Casimir inequalities for the spin-(½, 3/2, ½) Heisenberg diamond chain

Each cell n ∈ ℤ has spins aₙ, bₙ and cₙ of lengths ½, 3/2 and ½ (ħ = 1), and

H = Σₙ [aₙ·bₙ + aₙ·cₙ + bₙ·aₙ₊₁ + cₙ·aₙ₊₁ + bₙ·cₙ].

Bound the ground-state energy per cell, e, in exact rationals by adding angular momenta.

Bounds and percentage ranges are rounded outwards (lower ends down, upper ends up), but a fraction's decimal after ≈ is rounded to the nearest. The gap and percentages come from the printed bounds.

Averaged over n, let x = ⟨aₙ·bₙ + bₙ·aₙ₊₁⟩/2, y = ⟨aₙ·cₙ + cₙ·aₙ₊₁⟩/2 and z = ⟨bₙ·cₙ⟩, so that e = 2x + 2y + z. A block here is two groups of spins, with one coupling inside each and one between them. The pairs in a group of total length A add up to [A(A + 1) − Σs(s + 1)]/2, and groups of lengths A ≥ B have a scalar product in [−B(A + 1), AB]. A block's lowest level, averaged over its images under the lattice's symmetries, is a linear inequality on the means, and a linear program combines these.

Single bonds give x ≥ −5/4, y ≥ −3/4 and z ≥ −5/4, so e ≥ −5/2 − 3/2 − 5/4 = −21/4 = −5.25.

Blocks of three spins:
- a₂·(b₁ + b₂) ≥ −½×(3 + 1), so x ≥ −1 (the last optimum had −5/4).
- With a₁ + c₁ of length 0 or 1, 2 b₁·(a₁ + c₁) + 5 a₁·c₁ is at least 0 − 15/4 = −15/4 or −5 + 5/4 = −15/4, so 2x + 5y + 2z ≥ −15/4 (was −35/4).
- With a₁ + b₁ of length 1 or 2, 4 c₁·(a₁ + b₁) + a₁·b₁ is at least −4 − 5/4 = −21/4 or −6 + 3/4 = −21/4, so x + 4y + 4z ≥ −21/4 (was −37/4).
Then e = (5/4)x + (1/3)(2x + 5y + 2z) + (1/12)(x + 4y + 4z) ≥ −5/4 − 5/4 − 7/16 = −47/16 = −2.9375. An optimal point is x = −1, y = 1/8, z = −19/16. Such blocks of four, five or six gain nothing in x, y and z alone.

Bring in the uncoupled p = ⟨bₙ·cₙ₊₁ + cₙ·bₙ₊₁⟩/2, q = ⟨bₙ·bₙ₊₁⟩ and r = ⟨cₙ·cₙ₊₁⟩, which must cancel in the end:
- With b₁ + c₁ + b₂ + c₂ of length 0, 1, 2, 3 or 4, 6 a₂·(b₁ + c₁ + b₂ + c₂) + b₁·c₁ + b₁·b₂ + b₁·c₂ + c₁·b₂ + c₁·c₂ + b₂·c₂ is at least −9/2, −19/2, −21/2, −21/2 or −19/2, so 12x + 12y + 2z + 2p + q + r ≥ −21/2.
- With b₁ + c₁ and b₂ + c₂ of lengths (1, 1), (1, 2), (2, 1) or (2, 2), −2 (b₁ + c₁)·(b₂ + c₂) + b₁·c₁ + 2 b₂·c₂ is at least −2 − 5/4 − 5/2 = −23/4, −4 − 5/4 + 3/2 = −15/4, −4 + 3/4 − 5/2 = −23/4 or −8 + 3/4 + 3/2 = −23/4, so 3z − 4p − 2q − 2r ≥ −23/4.
Then e = (1/6)(12x + 12y + 2z + 2p + q + r) + (5/12)z + (1/12)(3z − 4p − 2q − 2r) ≥ −7/4 − 25/48 − 23/48 = −11/4 = −2.75. An optimal point is x = −11/12, y = 1/6, z = −5/4, p = −3/28, q = 5/4, r = −1/28.

All two-group blocks of up to six among seven consecutive spins (ordered a₁, b₁, c₁, a₂, …), with 13 unknowns, stay at −11/4. The uncoupled p, q and r were picked with hindsight, by trying subsets of the means in this program's certificate.

From above, take products of blocks in which two groups at full length are coupled to their least total spin. The projection theorem gives the moments, and a bond between blocks has their product. Periods of 1, 2 and 3 cells were searched.
- Single spins, repeated every cell: point a₁, c₁ up and b₁ down. Then x = −3/4, y = 1/4 and z = −3/4, so e ≤ −7/4 = −1.75.
- Pairs, repeated every cell: couple b₁ with c₁ to total spin 1, pointing down, so that ⟨b₁·c₁⟩ = −5/4, ⟨bᶻ₁⟩ = −5/4 and ⟨cᶻ₁⟩ = 1/4; point a₁ up. Then x = −5/8, y = 1/8 and z = −5/4, so e ≤ −9/4 = −2.25.
- Up to five spins, repeated every cell: couple b₁ with a₁ + c₁ (spin 1) to total spin ½, pointing up, so that, for example, ⟨a₁·b₁⟩ = −5/4, ⟨bᶻ₁⟩ = 5/6 and ⟨aᶻ₁⟩ = −1/6. Then x = (−5/4 − 5/36)/2 = −25/36, y = (1/36 + 1/4)/2 = 5/36 and z = −5/4, so e ≤ −85/36 ≈ −2.3611.

Numerically, locally translation-invariant density matrices on 9 spins certify e ≥ −2.7126 (2 s for the best cluster tried), and a matrix-product state of bond dimension 32 certifies e ≤ −2.7040 (0.8 s). The gap between the rational bounds −11/4 and −85/36 is 0.389, about 14% of |e| ≈ 2.7040. By the numerical bounds, the rational lower bound's own error is 9 to 12% of that gap.

The matrix-product state has x = −0.909, y = 0.182, z = −1.250, p = −0.268, q = 1.338 and r = 0.054 (uncertified). Its excess over −11/4 is the sum of each inequality's slack times its multiplier:

inequality | slack | multiplier | product
12x + 12y + 2z + 2p + q + r ≥ −21/2 | 0.132 | 1/6 | 0.0220
z ≥ −5/4 | 0.000 | 5/12 | 0.0000
3z − 4p − 2q − 2r ≥ −23/4 | 0.288 | 1/12 | 0.0240

These products, from the rounded means, add up to 0.0460.

With coupling J on the z bonds, e = 2x + 2y + Jz. Keep to coupled pairs. Other blocks then matter too:
- a₂·(b₁ + c₁ + b₂ + c₂) ≥ −½×(4 + 1), so x + y ≥ −5/4.
- a₂·(b₁ + c₁ + b₂) ≥ −½×(7/2 + 1), so 2x + y ≥ −9/4.

J | optimal x, y, z | e ≥
0 to 4/5 | −1, −1/4, −1/4 | −5/2 − (1/4)J
4/5 to 2 | −1, 1/8, −19/16 | −7/4 − (19/16)J
2 to 4 | −1, 3/16, −5/4 | −13/8 − (5/4)J